Two qubits with antisymmetric exchange, and one mode with anisotropic coupling

With Pauli matrices X, Y, Z and an untruncated oscillator a, in units of a's quantum,
H = 0.5(Z₁ + Z₂) + 0.5(X₁Z₂ − Z₁X₂) + a†a + [(0.6(X₁ − X₂) − 0.3i(Y₁ − Y₂))a† + h.c.].
Bound the ground energy E from below, by sums of squares and by constraints on the ground state's moments.

Bounds are rounded outwards (lower ones down, upper ones up). Gaps and percentages come from the printed numbers, unless stated otherwise.

H is real. A Ritz state with up to 12 quanta gives E ≤ −2.0654772, which is S ≈ 0.651 below the uncoupled level at −1.414. Dropping the square A†A with A = 0.6(X₁ − X₂) − 0.3i(Y₁ − Y₂) + a leaves −0.9 + 0.14(Z₁ + Z₂) + 0.72X₁X₂ + 0.5(X₁Z₂ − Z₁X₂) + 0.18Y₁Y₂, so E ≥ −2.3311, a gap of 0.41 S.

Any other squares A†A may be dropped too, if what remains acts on the qubits alone. Letting A combine a, a† and qubit operators of the same symmetry gives −2.1024, closing 86% of that gap. Further terms in A, the best pair first, with the runners-up in brackets:
Z₁Z₂a and Z₁Z₂a†: −2.0863, 92% closed (in their place, the pair with Z₁a would reach about −2.0875 and that with Z₂a −2.0875).
X₁a and X₁a†: −2.0749, 96% closed (in their place, the pair with X₂a would reach about −2.0749 and that with iY₁Z₂a −2.0749).
iY₁a and iY₁a†: −2.0682, 99% closed (in their place, the pair with Z₁a would reach about −2.0686 and that with iZ₁Y₂a −2.0693).

Pruned and rounded, such a certificate is H = R + Σ Qᵢⱼvᵢ†vⱼ, with Q positive semidefinite and given by its lower triangle:
v = (X₁, X₂, X₁Z₂, iY₁Z₂, Z₁X₂, iZ₁Y₂, a, a†, Z₁Z₂a, Z₁Z₂a†),
Q = [0.081; 0.046, 0.081; 0.042, −0.041, 0.12; −0.012, 0.137, −0.207, 0.429; −0.041, 0.042, −0.118, 0.207, 0.12; 0.137, −0.012, 0.207, −0.302, −0.207, 0.429; −0.015, 0.015, −0.021, 0.045, 0.021, −0.045, 0.034; 0.015, −0.015, 0.021, −0.045, −0.021, 0.045, −0.031, 0.031; −0.105, 0.105, −0.321, 0.555, 0.321, −0.555, 0.03, −0.031, 0.904; −0.015, 0.015, −0.021, 0.045, 0.021, −0.045, 0.031, −0.03, 0.031, 0.031].
Expanding reproduces H's terms with oscillators, for example:
X₁a: −0.015 + 0.015 + 0.555 + 0.045 = 0.6
iY₁a: 0.321 − 0.021 = 0.3
X₂a: 0.015 − 0.015 − 0.555 − 0.045 = −0.6
iY₂a: −0.321 + 0.021 = −0.3
a†a: 0.034 + 0.031 + 0.904 + 0.031 = 1
X₁Z₂a: −0.021 + 0.021 = 0
iY₁Z₂a: 0.105 − 0.015 − 0.045 − 0.045 = 0
Z₁X₂a: 0.021 − 0.021 = 0
iZ₁Y₂a: −0.105 + 0.015 + 0.045 + 0.045 = 0
a²: −0.031 + 0.031 = 0
What remains is R = −1.322 + 0.002(Z₁ + Z₂) + 0.512X₁X₂ + 0.5(X₁Z₂ − Z₁X₂) − 0.312Y₁Y₂ + 0.012Z₁Z₂, whose lowest eigenvalue gives E ≥ −2.14. This short version closes 72% of the first gap.

Allowing every A that is linear in the oscillator is the same as minimizing ⟨H⟩ over moments of degree 2 with all ⟨A†A⟩ ≥ 0, and gives −2.0667. An eigenstate also has ⟨[H, O]⟩ = 0, which that optimum violates. Of the most violated cases, these four gain most, with shares from unrounded bounds:
[H, Y₁Y₂a] = −0.3i(Y₁ − Y₂) − 0.6i(Y₁Z₂ − Z₁Y₂) − i(X₁Y₂a + Y₁X₂a) − Y₁Y₂a − 1.2i(Y₁Z₂a² + Y₁Z₂a†a − Z₁Y₂a² − Z₁Y₂a†a) has the mean −0.11. Imposed alone, it closes 39% of what is left.
[H, X₁X₂a] = 0.6(X₁ − X₂) + 0.3(X₁Z₂ − Z₁X₂) − i(Y₁a − Y₂a) − X₁X₂a + i(X₁Y₂a + Y₁X₂a) − 0.6(X₁Z₂a² − X₁Z₂a†a − Z₁X₂a² + Z₁X₂a†a) has the mean 0.060. Imposed alone, it closes 36% of what is left.
[H, Z₁X₂a] = 0.6Z₁ + 0.3(X₁X₂ + Z₁Z₂) − 0.6iY₁X₂ − Z₁X₂a + iZ₁Y₂a − 0.6(X₁X₂a² − X₁X₂a†a + Z₁Z₂a² − Z₁Z₂a†a) − 1.2i(Y₁X₂a² + Y₁X₂a†a) has the mean 0.056. Imposed alone, it closes 31% of what is left.
[H, X₁Z₂a] = −0.6Z₂ − 0.3(X₁X₂ + Z₁Z₂) + 0.6iX₁Y₂ − X₁Z₂a + iY₁Z₂a + 0.6(X₁X₂a² − X₁X₂a†a + Z₁Z₂a² − Z₁Z₂a†a) + 1.2i(X₁Y₂a² + X₁Y₂a†a) has the mean −0.056. Imposed alone, it closes 31% of what is left.
A ground state has ⟨O†[H, O]⟩ ≥ 0 as well, since O cannot lower its energy. One case limits the fourth moment:
O = a²: ⟨1.2(X₁a†²a − X₂a†²a) − 0.6i(Y₁a†²a − Y₂a†²a) + 2a†²a²⟩ ≤ 0.

In the table O runs over the products whose commutator fits the degree, and ⟨Oᵢ†[H, Oⱼ]⟩ is a positive matrix. A row keeps the bound from a subset of its constraints if that came out higher.
constraints | moments | lower bound | gap/S | time
degree 2: squares | 51 | −2.0667 | 0.0019 | 10 ms
and [H, O] | 51 | −2.065554 | 1.2e-4 | 20 ms
and O†[H, O] | 51 | −2.065554 | 1.2e-4 | 50 ms
degree 4: squares alone | 125 | −2.0667 | 0.0019 | 60 ms
and O†[H, O] for O = a² | 125 | −2.06568 | 3.1e-4 | 50 ms
and [H, O] | 125 | −2.065510 | 5.0e-5 | 60 ms
and O†[H, O] | 125 | −2.0654805* | 5.1e-6 | 0.2 s
*Proved, but the solver was too inaccurate to tell whether these constraints give more.
Squares of degree 4 alone gain nothing, as their quartic terms cannot cancel. The solver's residuals are bounded with the ground state's ‖aᵏψ‖ ≤ 1.8ᵏ, which follows from taking those powers for O. Maximizing ⟨H⟩ under the last row's constraints gives E ≤ −2.0654749 with no trial state.

With ⟨H⟩ held below the Ritz bound, the sixth row encloses these moments of the equal mixture of ground states:
moment | first row's optimum (uncertified) | proved
⟨Z₁⟩ | −0.527 | [−0.5364, −0.5361]
⟨Z₂⟩ | −0.527 | [−0.5364, −0.5361]
⟨X₁Z₂⟩ | −0.561 | [−0.5648, −0.5645]
⟨Z₁X₂⟩ | 0.561 | [0.5645, 0.5648]
⟨X₁a⟩ | −0.789 | [−0.7855, −0.7850]
⟨iY₁a⟩ | −0.018 | [−0.0077, −0.0074]
⟨X₂a⟩ | 0.789 | [0.7850, 0.7855]
⟨iY₂a⟩ | 0.018 | [0.0074, 0.0077]
⟨a²⟩ | 0.936 | [0.9374, 0.9381]